Extinction rate of an epidemic with a latent stage

Each site of an infinite chain is empty (0) or holds a particle (exposed, E, or infectious, I). Strings of adjacent sites change as follows:
I → 0 at rate 1
E → I at rate 0.5
I0 → IE and 0I → EI at rate 0.75 each
E → 0 at rate 1
E0 → 0E and 0E → E0 at rate 0.25 each
Bound the gap α above the empty state: the supremum of the rates at which the mean particle number decays exponentially from every finite start.

Bounds are rounded outwards (lower ones down, upper ones up). Percentages come from the printed bounds.

Let [w] count the occurrences of a pattern w, with * for any site, and let a prime denote the expected rate of change. Empty sites can be eliminated, as in [E0] = [E] − [EE] − [EI]. Then
[E]′ = −1.5[E] + 1.5[I] − 0.75[EI] − 0.75[IE] − 1.5[II]
[I]′ = 0.5[E] − [I]
[EI]′ = 0.75[I] + 0.5[EE] − 3.5[EI] − 0.75[II] + 0.25[E*I] − 0.25[EII] + 0.75[I*I] − 0.5[IEI] − 0.75[III]
[IE]′ = 0.75[I] + 0.5[EE] − 3.5[IE] − 0.75[II] + 0.25[I*E] + 0.75[I*I] − 0.5[IEI] − 0.25[IIE] − 0.75[III]
[II]′ = 0.5[EI] + 0.5[IE] − 2[II]

Lower bounds. These equations need not close. It is enough to find a combination F, at least a multiple of the particle number, with F′ ≤ −γF in every finite configuration; then α ≥ γ.
- F = 13[E] + 30[I] has F′ = −4.5[E] − 10.5[I] − 9.75[EI] − 9.75[IE] − 19.5[II]. On the configurations E, I, EE, EI, IE, II, −F′/F is 0.35, 0.35, 0.35, 0.58, 0.58, 0.68. In general −F′ − 0.34F = 0.08[E] + 0.3[I] + 9.75[EI] + 9.75[IE] + 19.5[II] ≥ 0, so α ≥ 0.34.
- F = 3[E] + 6[I] − [EI] − [IE] − 2[II] = 3[E] + 4[I] + [0I] + [I0] has F′ = −1.5[E] − 3[I] − [EE] + 0.25[EI] + 0.25[IE] + [II] − 0.25[E*I] + 0.25[EII] − 0.25[I*E] − 1.5[I*I] + [IEI] + 0.25[IIE] + 1.5[III]. On the configurations E, I, EE, EI, IE, II, −F′/F is 0.50, 0.50, 0.67, 0.53, 0.53, 0.50. In general −F′ − 0.5F = [EE] + 0.25[EI] + 0.25[IE] + 0.25[E0I] + 0.25[EEI] + 0.25[I0E] + 1.5[I0I] + 0.25[IEE] + 0.5[IEI] ≥ 0, so α ≥ 0.5.

Upper bounds. Ending the process once its particles span more than 2 sites only speeds the decay. The shapes E, I, EE, EI, IE, II then have the generator G = [[−1.5,0.5,0,0,0,0], [0,−2.5,0,0.75,0.75,0], [2,0,−3.5,0.5,0.5,0], [1,1,0,−3.5,0,0.5], [1,1,0,0,−3.5,0.5], [0,2,0,0,0,−3.5]]. The vector f = (17, 16, 20, 16, 16, 13) has −Gf = (17.5, 16, 20, 16.5, 16.5, 13.5) ≤ 1.04f, so α ≤ 1.04. Widths 1, 2, 3, 5, 7 with f optimized give 1.50, 1.03, 0.725, 0.560, 0.5308 (the last in 2 s).

An F with F′ ≥ −γF likewise gives α ≤ γ. Linear programs over the patterns up to each length, verified in integers, give:
length | α ≥ | α ≤ | seconds
1 | 0.348 | 1.00 | 0.2
2 | 0.513 | 0.647 | 0.2
3 | 0.5230 | 0.566 | 0.3
4 | 0.5242 | 0.541 | 0.7
5 | 0.5244 | 0.5308 | 9

So 0.5244 ≤ α ≤ 0.5308, a width of 1.2% of the upper bound. Counts of single sites reach 66% of the upper bound.